Bottom of the lowest band, from local energies, in a monoclinic lattice with space group P2₁

A particle in the infinite continuum has H = −∇² + V, where

V = −0.5 C₁ − 0.2 C₂ − 0.5 C₃ − 0.4 C₄
C₁ = cos x
C₂ = cos z
C₃ = sin x cos y
C₄ = sin y sin z

The coordinates are the phases bᵢ·r of the cell's reciprocal basis, so ∇² = ∂x² + 0.5∂x∂z + 1.25∂y² + 1.5∂z², with energies in units of ħ²b₁²/2m. Reciprocal vectors G = (h, j, l) have integer entries, and |G|² = h² + 0.5hl + 1.25j² + 1.5l². Bound the least energy E₀, which is measured from V's mean.

Bounds are rounded outwards (lower ones down, upper ones up). Percentages come from the printed numbers.

Term by term V ≥ −(0.5×1 + 0.2×1 + 0.5×1 + 0.4×1) = −1.6, and subdividing the cell proves V ≥ v = −0.961. To improve on E₀ ≥ −0.961, write H = (∇ + ∇S)†·(∇ + ∇S) + ε, with S real and periodic. Here ε = V + ∇²S − |∇S|² is the local energy of exp(−S). The first term is nonnegative and annihilates exp(−S), so min ε ≤ E₀ ≤ max ε (Barta).

Build S from C₁, C₂, C₃ and C₄. Each symmetrized wave C below has −∇²C = tC, so its coefficient in ∇Cᵢ·∇Cⱼ is that in CᵢCⱼ times (tᵢ + tⱼ − t)/2.

wave | t | size at most
C₁ | 1 | 1
C₂ | 1.5 | 1
C₃ | 2.25 | 1
C₄ | 2.75 | 1
C₅ = cos(x − z) | 2 | 1
C₆ = cos(x + z) | 3 | 1
C₇ = sin(x − z) sin y | 3.25 | 1
C₈ = sin(x − z) cos y | 3.25 | 1
C₉ = cos 2x | 4 | 1
C₁₀ = sin(x + z) sin y | 4.25 | 1
C₁₁ = sin(x + z) cos y | 4.25 | 1
C₁₂ = cos 2y | 5 | 1
C₁₃ = sin 2x cos y | 5.25 | 1
C₁₄ = cos 2z | 6 | 1
C₁₅ = cos(x − z) sin 2y | 7 | 1
C₁₆ = sin y sin 2z | 7.25 | 1
C₁₇ = cos(x + z) sin 2y | 8 | 1
C₁₈ = cos 2x cos 2y | 9 | 1
C₁₉ = cos 2y cos 2z | 11 | 1

C₁² = 1/2 + (1/2) C₉, so |∇C₁|² = 1/2 − (1/2) C₉
C₁C₂ = (1/2) C₅ + (1/2) C₆, so ∇C₁·∇C₂ = (1/8) C₅ − (1/8) C₆
C₁C₃ = (1/2) C₁₃, so ∇C₁·∇C₃ = −(1/2) C₁₃
C₁C₄ = −(1/2) C₇ + (1/2) C₁₀, so ∇C₁·∇C₄ = −(1/8) C₇ − (1/8) C₁₀
C₂² = 1/2 + (1/2) C₁₄, so |∇C₂|² = 3/4 − (3/4) C₁₄
C₂C₃ = (1/2) C₈ + (1/2) C₁₁, so ∇C₂·∇C₃ = (1/8) C₈ − (1/8) C₁₁
C₂C₄ = (1/2) C₁₆, so ∇C₂·∇C₄ = −(3/4) C₁₆
C₃² = 1/4 − (1/4) C₉ + (1/4) C₁₂ − (1/4) C₁₈, so |∇C₃|² = 9/16 − (1/16) C₉ − (1/16) C₁₂ + (9/16) C₁₈
C₃C₄ = (1/4) C₁₅ − (1/4) C₁₇, so ∇C₃·∇C₄ = −(1/4) C₁₅ + (3/8) C₁₇
C₄² = 1/4 − (1/4) C₁₂ − (1/4) C₁₄ + (1/4) C₁₉, so |∇C₄|² = 11/16 − (1/16) C₁₂ + (1/16) C₁₄ − (11/16) C₁₉

For S = s₁C₁ + s₂C₂ + s₃C₃ + s₄C₄, ε has mean −0.5 s₁² − 0.75 s₂² − 0.5625 s₃² − 0.6875 s₄², and its terms include C₁ times −0.5 − s₁, C₂ times −0.2 − 1.5 s₂, C₃ times −0.5 − 2.25 s₃ and C₄ times −0.4 − 2.75 s₄.

The coefficients −0.5, −2/15, −2/9 and −8/55 would make ∇²S cancel V. Tuned for a term-by-term estimate, S = −0.32 C₁ − 0.13 C₂ − 0.22 C₃ − 0.14 C₄ gives
ε = −0.104575 − 0.18 C₁ − 0.005 C₂ − 0.005 C₃ − 0.015 C₄ − 0.0104 C₅ + 0.0104 C₆ + 0.0112 C₇ − 0.00715 C₈ + 0.054225 C₉ + 0.0112 C₁₀ + 0.00715 C₁₁ + 0.00425 C₁₂ + 0.0704 C₁₃ + 0.01145 C₁₄ + 0.0154 C₁₅ + 0.0273 C₁₆ − 0.0231 C₁₇ − 0.027225 C₁₈ + 0.013475 C₁₉.
The waves add up to at most 0.5094 in size, so E₀ ≥ −0.614.

Tuned for the true minimum, S = −0.33 C₁ − 0.11 C₂ − 0.18 C₃ − 0.13 C₄ gives
ε = −0.09336875 − 0.17 C₁ − 0.035 C₂ − 0.095 C₃ − 0.0425 C₄ − 0.009075 C₅ + 0.009075 C₆ + 0.010725 C₇ − 0.00495 C₈ + 0.056475 C₉ + 0.010725 C₁₀ + 0.00495 C₁₁ + 0.00308125 C₁₂ + 0.0594 C₁₃ + 0.00801875 C₁₄ + 0.0117 C₁₅ + 0.02145 C₁₆ − 0.01755 C₁₇ − 0.018225 C₁₈ + 0.01161875 C₁₉.
At (π/2, 0, π/2), ε ≈ −0.261, and subdivision proves −0.290 ≤ ε ≤ 0.23 everywhere.

Since min ε is concave in S, it can be maximized numerically, and then proved by subdivision. The listed waves join S in order of their terms' sizes in the last ε above. The shortfall is measured from the upper end of −0.16564 ≤ E₀ ≤ −0.16563, which Ritz's method and a Schur complement give in 470 fully symmetric functions (the ground state is positive, so it has that symmetry).

waves in S | rounded coefficients of C₁, C₂, C₃, C₄ | E₀ ≥ | relative shortfall | time
C₁, C₂, C₃ and C₄ | −0.32, −0.11, −0.18, −0.13 | −0.289 | 74% | 85 ms
+ C₉, C₁₃ | −0.42, −0.11, −0.20, −0.13 | −0.248 | 50% | 0.2 s
+ C₁₆, C₁₇, C₁₈ | −0.42, −0.13, −0.21, −0.14 | −0.220 | 33% | 0.2 s
+ C₅, C₇, C₁₀, C₁₅, C₁₉ | −0.42, −0.12, −0.21, −0.14 | −0.203 | 23% | 0.4 s
+ C₆, C₈, C₁₁, C₁₂, C₁₄ | −0.43, −0.13, −0.21, −0.14 | −0.188 | 14% | 0.9 s
+ 19 more from the previous row's ε | −0.46, −0.13, −0.22, −0.14 | −0.1743 | 5.2% | 2.7 s

Add one wave to C₁, C₂, C₃ and C₄ and optimize again, for six of the 15 others. C₉ with a rounded coefficient of 0.011 gives E₀ ≥ −0.273 (removing 13% of the shortfall), C₁₅ with 0.0033 gives −0.278 (8.9%), C₁₆ with 0.0040 gives −0.282 (5.7%) and C₁₇ with −0.0025 gives −0.281 (6.5%). C₁₃ and C₁₈ each remove little or nothing.

Second-order perturbation theory gives −0.5²×(1/2)/1 − 0.2²×(1/2)/1.5 − 0.5²×(1/4)/2.25 − 0.4²×(1/4)/2.75 ≈ −0.1807, which is provably too low, by about 9.1% of |E₀|.